Weighted Anderson clusters for a spin-½ Heisenberg strip with four sites, one square and one pendant spin per cell

Each cell n ∈ ℤ has spins aₙ, bₙ, cₙ and dₙ of length ½ (ħ = 1), and

H = Σₙ [aₙ·bₙ + aₙ·aₙ₊₁ − 2 bₙ·cₙ + bₙ·bₙ₊₁ + cₙ·dₙ].

Bound the ground-state energy per cell, e, by sharing each coupling among its copies in a finite cluster, equally and then optimally.

Gaps and percentage ranges come from the printed, rounded bounds, and the ranges are rounded outwards (lower ends down, upper ends up).

If the translates of K add up to H, then e is at least K's lowest level. All bounds are verified and rounded outwards. On the consecutive sites a₁, b₁, c₁, d₁, a₂, b₂ (written a₁…b₂), equal shares give

K = (1/2) (a₁·b₁ + a₂·b₂) + a₁·a₂ − 2 b₁·c₁ + b₁·b₂ + c₁·d₁.

The sectors of K begin at −2.596 for total spin 0 (5 multiplets), −1.897 for 1 (9), −0.929 for 2 (5) and 0.5 for 3 (1). So e ≥ −2.596.

On b₁…b₃, equal shares give

K = (1/2) (a₂·b₂ + a₃·b₃ + b₁·b₂ + b₂·b₃ + c₁·d₁ + c₂·d₂) + a₂·a₃ − b₁·c₁ − b₂·c₂.

The sectors of K begin at −2.3903 for total spin ½ (42 multiplets), −1.993 for 3/2 (48), −1.511 for 5/2 (27), −0.850 for 7/2 (8) and 0.5 for 9/2 (1). So e ≥ −2.391.

The lowest multiplet has ⟨a₂·b₂⟩ = −0.276 and ⟨a₃·b₃⟩ = −0.322; ⟨b₁·c₁⟩ = 0.207 and ⟨b₂·c₂⟩ = 0.177; ⟨b₁·b₂⟩ = −0.34 and ⟨b₂·b₃⟩ = −0.48; ⟨c₁·d₁⟩ = −0.646 and ⟨c₂·d₂⟩ = −0.674. To first order, moving part of a positive coupling to a copy with a higher mean, or of a negative coupling to a copy with a lower mean, raises the level, though the joint optimum need not follow this for every copy. Optimizing and rounding gives

K = 0.7 a₂·b₂ + 0.3 a₃·b₃ + a₂·a₃ − 0.6 b₁·c₁ − 1.4 b₂·c₂ + 0.6 b₁·b₂ + 0.4 b₂·b₃ + 0.3 c₁·d₁ + 0.7 c₂·d₂.

The sectors of K begin at −2.3751 for total spin ½, −2.124 for 3/2, −1.589 for 5/2, −0.875 for 7/2 and 0.5 for 9/2. So e ≥ −2.376.

Matrix-product states of bond dimension χ give e ≤ −1.861 (χ = 2), −1.996 (χ = 4), −2.112 (χ = 8), −2.120 (χ = 16), −2.122 (χ = 32) and −2.123 (χ = 48). For 12 of the 27 clusters tried, picked by their results, the table has the lower bound with equal shares, that level's total spin, and the bound with optimized shares. A gap is the distance to −2.123 as a fraction of |e| ≈ 2.123.

cluster | spins | states | equal shares | total spin | gap | optimized | gap | time
a₁…b₂ | 6 | 64 | −2.596 | 0 | 22% | −2.592 | 22% | 0.02 s
a₁…c₂ | 7 | 128 | −2.558 | ½ | 20% | −2.548 | 20% | 0.01 s
a₁…d₂ | 8 | 256 | −2.547 | 0 | 20% | −2.547 | 20% | 0.01 s
a₁…a₃ | 9 | 512 | −2.331 | ½ | 9.8% | −2.325 | 9.5% | 0.03 s
a₁…b₃ | 10 | 1024 | −2.309 | 0 | 8.8% | −2.230 | 5.0% | 0.09 s
b₁…c₃ | 10 | 1024 | −2.393 | 1 | 13% | −2.372 | 12% | 0.07 s
c₁…d₃ | 10 | 1024 | −2.565 | 0 | 21% | −2.547 | 20% | 0.07 s
d₁…a₄ | 10 | 1024 | −2.331 | degenerate | 9.8% | −2.325 | 9.5% | 0.09 s
a₁…c₃ | 11 | 2048 | −2.299 | ½ | 8.3% | −2.225 | 4.8% | 0.1 s
b₁…a₄ | 12 | 4096 | −2.209 | 1 | 4.1% | −2.203 | 3.8% | 0.2 s
a₁…a₄ | 13 | 8192 | −2.225 | ½ | 4.8% | −2.189 | 3.1% | 0.4 s
a₁…b₄ | 14 | 16384 | −2.257 | 0 | 6.3% | −2.180 | 2.7% | 2 s

So −2.180 ≤ e ≤ −2.123. The lower bound comes from the row a₁…b₄, whose shares are listed below. The cluster c₁…d₃, which cuts a₁·a₂, b₁·c₁, b₁·b₂ on the left and a₃·a₄, b₃·b₄ on the right, leaves an optimized gap of 0.424, which is 4.0 times the 0.107 of a₁…b₃, which cuts a₀·a₁, b₀·b₁ on the left and a₃·a₄, b₃·c₃, b₃·b₄ on the right. On a₁…c₃ optimizing gains 0.074. With the rest kept equal, reweighting aₙ·bₙ, aₙ·aₙ₊₁, bₙ·bₙ₊₁ and cₙ·dₙ alone recovers 59% of the unrounded gain; bₙ·cₙ alone, 17% (separate gains need not add up).

On a₁…b₄, the rounded shares below, listed from left to right, prove e ≥ −2.180. At the optimum, some state of the lowest level gives all copies of a term one mean. The means are uncertified.

term | copies' means at equal shares | new shares | common mean at the optimum | trial state
aₙ·bₙ | −0.41, −0.33, −0.33, −0.45 | 0.08, 0.57, 0.41, −0.06 | −0.374 | −0.418
aₙ·aₙ₊₁ | −0.50, −0.31, −0.50 | 0.31, 0.5, 0.19 | −0.407 | −0.353
bₙ·cₙ | 0.18, 0.18, 0.18 | −0.28, −0.96, −0.76 | 0.179 | 0.176
bₙ·bₙ₊₁ | −0.43, −0.29, −0.47 | 0.34, 0.51, 0.15 | −0.369 | −0.318
cₙ·dₙ | −0.68, −0.68, −0.68 | 0.14, 0.47, 0.39 | −0.671 | −0.681

The classical energy is −1.5, so fluctuations deepen it by 41.5 to 45.4%. Linear spin-wave theory gives −1.9571, above [−2.180, −2.123].

With coupling J on aₙ·bₙ, aₙ·aₙ₊₁, bₙ·bₙ₊₁ and cₙ·dₙ, the cluster b₁…b₃ has these rounded best shares. The upper bounds use χ ≤ 16.

J | equal-share bound | shares of aₙ·bₙ | bₙ·cₙ | bₙ·bₙ₊₁ | cₙ·dₙ | e ≥ | e ≤
0.25 | −0.942 | 0.2, 0.05 | −0.55, −1.45 | 0.15, 0.1 | 0.05, 0.2 | −0.933 | −0.864
0.5 | −1.409 | 0.4, 0.1 | −0.6, −1.4 | 0.3, 0.2 | 0.1, 0.4 | −1.397 | −1.262
1.5 | −3.408 | 1.1, 0.4 | −0.6, −1.4 | 0.8, 0.7 | 0.5, 1 | −3.390 | −3.021
2 | −4.442 | 1.4, 0.6 | −0.6, −1.4 | 1.1, 0.9 | 0.7, 1.3 | −4.422 | −3.941